Density-matrix conditions for a sawtooth ring of 5 triangles in the Hubbard model

The 10 sites have one orbital each, and the 15 bonds are 1–2–3–4–5, 1–5, 1–6, 1–7, 2–6, 2–8, 3–8, 3–9, 4–9, 4–10, 5–7 and 5–10. The Hamiltonian is H = −t Σ hᵢⱼ + U Σ nᵢ↑nᵢ↓, where hᵢⱼ = Σσ (c†ᵢσ cⱼσ + h.c.) hops along a bond. Here t = 1 and U = 2, so energies are in units of t.

We bound E₀, the lowest energy of this finite lattice model with 10 electrons and any spin, by minimizing ⟨H⟩ under conditions that every two-electron density matrix obeys. The dual solutions are verified in interval arithmetic.

Bounds are rounded outwards (lower ones down, upper ones up). Gaps, gains and their percentages come from the printed numbers.

The one-electron levels are −3.236, −1.956 (twice), −0.209 (twice), 1.236, 1.338 (twice) and 1.827 (twice), so 10 free electrons close a shell below a gap of 1.445. The best determinant found gives E₀ ≤ −10.052 and a Lanczos vector of spin 0 over 63,504 determinants gives E₀ ≤ −10.601, a correlation energy of 0.549.

Averaged over spin rotations and the 10 permutations of the sites that preserve H, the one- and two-electron density matrices have 306 distinct entries, which fix ⟨H⟩ and are tied by ⟨Σnᵢ⟩ = 10 and ⟨c†c(Σnᵢ − 10)⟩ = 0. Condition D asks for ⟨A†A⟩ ≥ 0 for every combination A of products cc, which gives blocks of 55 singlet and 45 triplet pairs. Alone, it lets all 45 electron pairs take the ground state of two electrons with the one-body terms divided by 9. That energy is at least −0.6634 for a singlet and −0.5770 for a triplet, so E₀ ≥ 45×(−0.6634) = −29.8530. This puts 8.94 electrons in one orbital.

Q does the same for c†c†, and G for c†c less a constant, with 100 charge and 100 spin operators. T1 and T2 ask for ⟨A†A + AA†⟩ ≥ 0 with A made of ccc or of c†cc, in which three-electron terms cancel; T2 has 1000 spin-½ and 450 spin-3/2 operators. Symmetry splits the blocks further.

conditions | largest block | seconds | E₀ ≥ | gap/correlation energy
DQ | 31 | 0.3 | −11.961 | 248%
DG | 52 | 0.7 | −10.884 | 52%
DQG | 52 | 0.7 | −10.819 | 40%
DQG + T1 | 166 | 4.4 | −10.684 | 15%
DQG + T2 terms within a bond | 52 | 0.7 | −10.819 | 40%
DQG + T2 terms on any two sites | 144 | 1.5 | −10.735 | 24%
DQG + T1 + T2 | 504 | 120 | −10.633 | 5.8%

The optima found violate the missing conditions by these lowest eigenvalues, for A with a unit vector of coefficients over distinct products of spin orbitals.

optimum | Q (singlet, triplet) | G (charge, spin) | T1 (spin ½, 3/2) | T2 (spin ½, 3/2)
D | −3.7, −3.7 | −7.0, −36 | −3.9, −3.9 | −36, −36
DQ | imposed | −0.19, −0.25 | −0.085, −0.032 | −0.32, −0.30
DG | −0.035, −0.0055 | imposed | −0.037, −0.0088 | −0.043, −0.019
DQG | imposed | imposed | −0.019, −0.0054 | −0.031, −0.018
DQG + T1 | imposed | imposed | imposed | −0.0074, −0.0040

A most violated T2 operator at the DQG optimum has 1%, 47% and 52% of its weight on one, two and three sites. Of the 0.186 that T1 and T2 gain together, T1 alone brings 73% and T2 within bonds 0%. Taking one block out of DQG lowers its unrounded bound by 0.245 for G's spin block, 0.040 for G's charge block, 0.039 for Q's singlets, 0.023 for D's singlets, 0.005 for Q's triplets and 0.002 for D's triplets. Some of the uncertified optimal moments compare with the symmetry-averaged trial state's as follows.

moment | DQ | DQG | all five | trial state
⟨n₁⟩ | 0.931 | 0.914 | 0.910 | 0.908
⟨n₆⟩ | 1.069 | 1.086 | 1.090 | 1.092
⟨n₁↑n₁↓⟩ | 0.073 | 0.142 | 0.162 | 0.166
⟨n₆↑n₆↓⟩ | 0.142 | 0.211 | 0.226 | 0.231
⟨h₁₂⟩ | 0.681 | 0.734 | 0.740 | 0.739
⟨h₁₆⟩ | 1.070 | 1.067 | 1.081 | 1.087
⟨S₁·S₂⟩ | −0.130 | −0.072 | −0.060 | −0.056
⟨S₁·S₆⟩ | −0.342 | −0.163 | −0.156 | −0.154
natural occupation 4 | 1.936 | 1.910 | 1.915 | 1.926
natural occupation 5 | 1.936 | 1.910 | 1.915 | 1.926
natural occupation 6 | 0.064 | 0.088 | 0.084 | 0.074
natural occupation 7 | 0.064 | 0.068 | 0.060 | 0.055

As the electron number N varies, the first three rungs give these lower bounds.

N | best determinant | trial spin | E₀ ≤ | DQ | DG | DQG | last gap/correlation energy
6 | −12.394 | 0 | −12.680 | −13.215 | −12.727 | −12.717 | 13%
7 | −12.156 | 1/2 | −12.497 | −13.407 | −12.703 | −12.685 | 55%
8 | −11.913 | 1 | −12.270 | −13.344 | −12.508 | −12.484 | 60%
9 | −11.000 | 1/2 | −11.495 | −12.863 | −11.890 | −11.798 | 61%
10 | −10.052 | 0 | −10.601 | −11.961 | −10.884 | −10.819 | 40%
11 | −7.797 | 1/2 | −8.303 | −9.623 | −8.914 | −8.634 | 65%
12 | −5.514 | 0 | −5.948 | −6.951 | −6.625 | −6.205 | 59%